Two atoms in a one-dimensional trap with a point barrier

Atoms A and B of masses 3 and 4 move on a continuous line, each in a harmonic trap with ħ = ω = 1, at whose centre sits a fixed point barrier C. Pairs repel by gδ(x − x′), with g(AB) = 1, g(AC) = 10 and g(BC) = 5. E is the lowest level of even parity.

Bounds are rounded outwards (lower ones down, upper ones up). Gaps come from the printed numbers.

In mass-scaled coordinates this is a plane oscillator, where a pair of reduced mass μ makes a δ line of strength γ = g√μ: 1√(12/7) = 1.3093 for AB, 10√3 = 17.321 for AC and 5√4 = 10.000 for BC. Each ordering fills a wedge of angle φ, with cos²φ = (12/7) × 3/3² = 4/7 (40.89°) for BAC, cos²φ = (12/7) × 4/4² = 3/7 (49.11°) for ABC and φ = 90° for ACB. Free levels are 1, 3, 3, 3, 5, 5, 5, 5, …, and hard cores on all three pairs give 1 + 180°/90.00° in ACB, so 1 ≤ E ≤ 3.

In the free state with (0, 0) quanta along and across AB, √π V = 1.3093 + 17.321 + 10.000 ≈ 28.630, so first order estimates 1 + 28.630/√π = 17.153, beyond even the hard-core value.

Weinstein weakens each line by letting it act on only n Hermite modes. With G their free resolvent, each negative eigenvalue of 1/γ + G(ε) is a level lifted above ε. Take ε = 2.39 and the mode exp(−x²/2), which leaves 1.89 for the motion across. On one line G = Γ(−0.695)/2Γ(−0.195) = 0.3560. Between lines √π G = Σⱼ C(2j, j) 4⁻ʲ cos²ʲφ/(2j + 1 − ε):
AB and AC: −1/1.39 + (2/7)/0.61 + (6/49)/2.61 + (20/343)/4.61 + (10/343)/6.61 + …, so the whole series gives G = −0.1038
AB and BC: −1/1.39 + (3/14)/0.61 + (27/392)/2.61 + (135/5488)/4.61 + 0.00922/6.61 + …, so G = −0.1887
AC and BC: −1/1.39, so G = −0.4059.
On AB, AC and BC, 1/γ + G = [[0.7638 + 0.3560, −0.1038, −0.1887], [−0.1038, 0.0577 + 0.3560, −0.4059], [−0.1887, −0.4059, 0.1000 + 0.3560]], with eigenvalues −0.0091, 0.829 and 1.17. Of one free level under 2.39, none can stay, so E ≥ 2.39. At 2.44, [[1.178, −0.065, −0.157], [−0.065, 0.472, −0.392], [−0.157, −0.392, 0.514]] lifts zero of one, too few.

Rayleigh–Ritz with polynomials in each wedge's polar coordinates gives upper bounds. Gaps are relative to the shift from 1, about 1.91.
n | trial functions | lower | upper | gap | time
1 | hard cores | 2.39 | 3.00 | 32% | 0.12 s
2 | 19 | 2.873 | 2.915 | 2.2% | 0.15 s
4 | 61 | 2.9008 | 2.9051 | 0.23% | 0.18 s
8 | 127 | 2.90418 | 2.90506 | 0.046% | 0.27 s
16 | 271 | 2.90483 | 2.90506 | 0.012% | 0.63 s
32 | 433 | 2.904993 | 2.905053 | 0.0031% | 1.5 s
So 2.904993 ≤ E ≤ 2.905053. Eight modes give 2.826 without AB (whose trial ⟨V⟩ is 0.007), 2.133 without AC (whose trial ⟨V⟩ is 0.037) and 2.112 without BC (whose trial ⟨V⟩ is 0.063).

The same methods enclose the other low levels of this symmetry.
level | free | bounds (lower at n = 8) | all cores hard
second | 3 | [3.66575, 3.66595] | 1 + 180°/49.11° ≈ 4.665 in ABC
third | 3 | [4.818320, 4.818332] | 3 + 180°/90.00° ≈ 5.000 in ACB
fourth | 3 | [4.8751, 4.8784] | 1 + 360°/90.00° ≈ 5.000 in ACB
fifth | 5 | [5.033649, 5.033650] | 1 + 180°/40.89° ≈ 5.402 in BAC
sixth | 5 | [5.59410, 5.59482] | 3 + 180°/49.11° ≈ 6.665 in ABC

Scaling all couplings:
g(AB), g(AC), g(BC) | lower at n = 16 | upper
0.1, 1, 0.5 | 1.98774 | 1.98798
0.5, 5, 2.5 | 2.78206 | 2.78240
2, 20, 10 | 2.95468 | 2.95486
10, 100, 50 | 2.99097 | 2.99111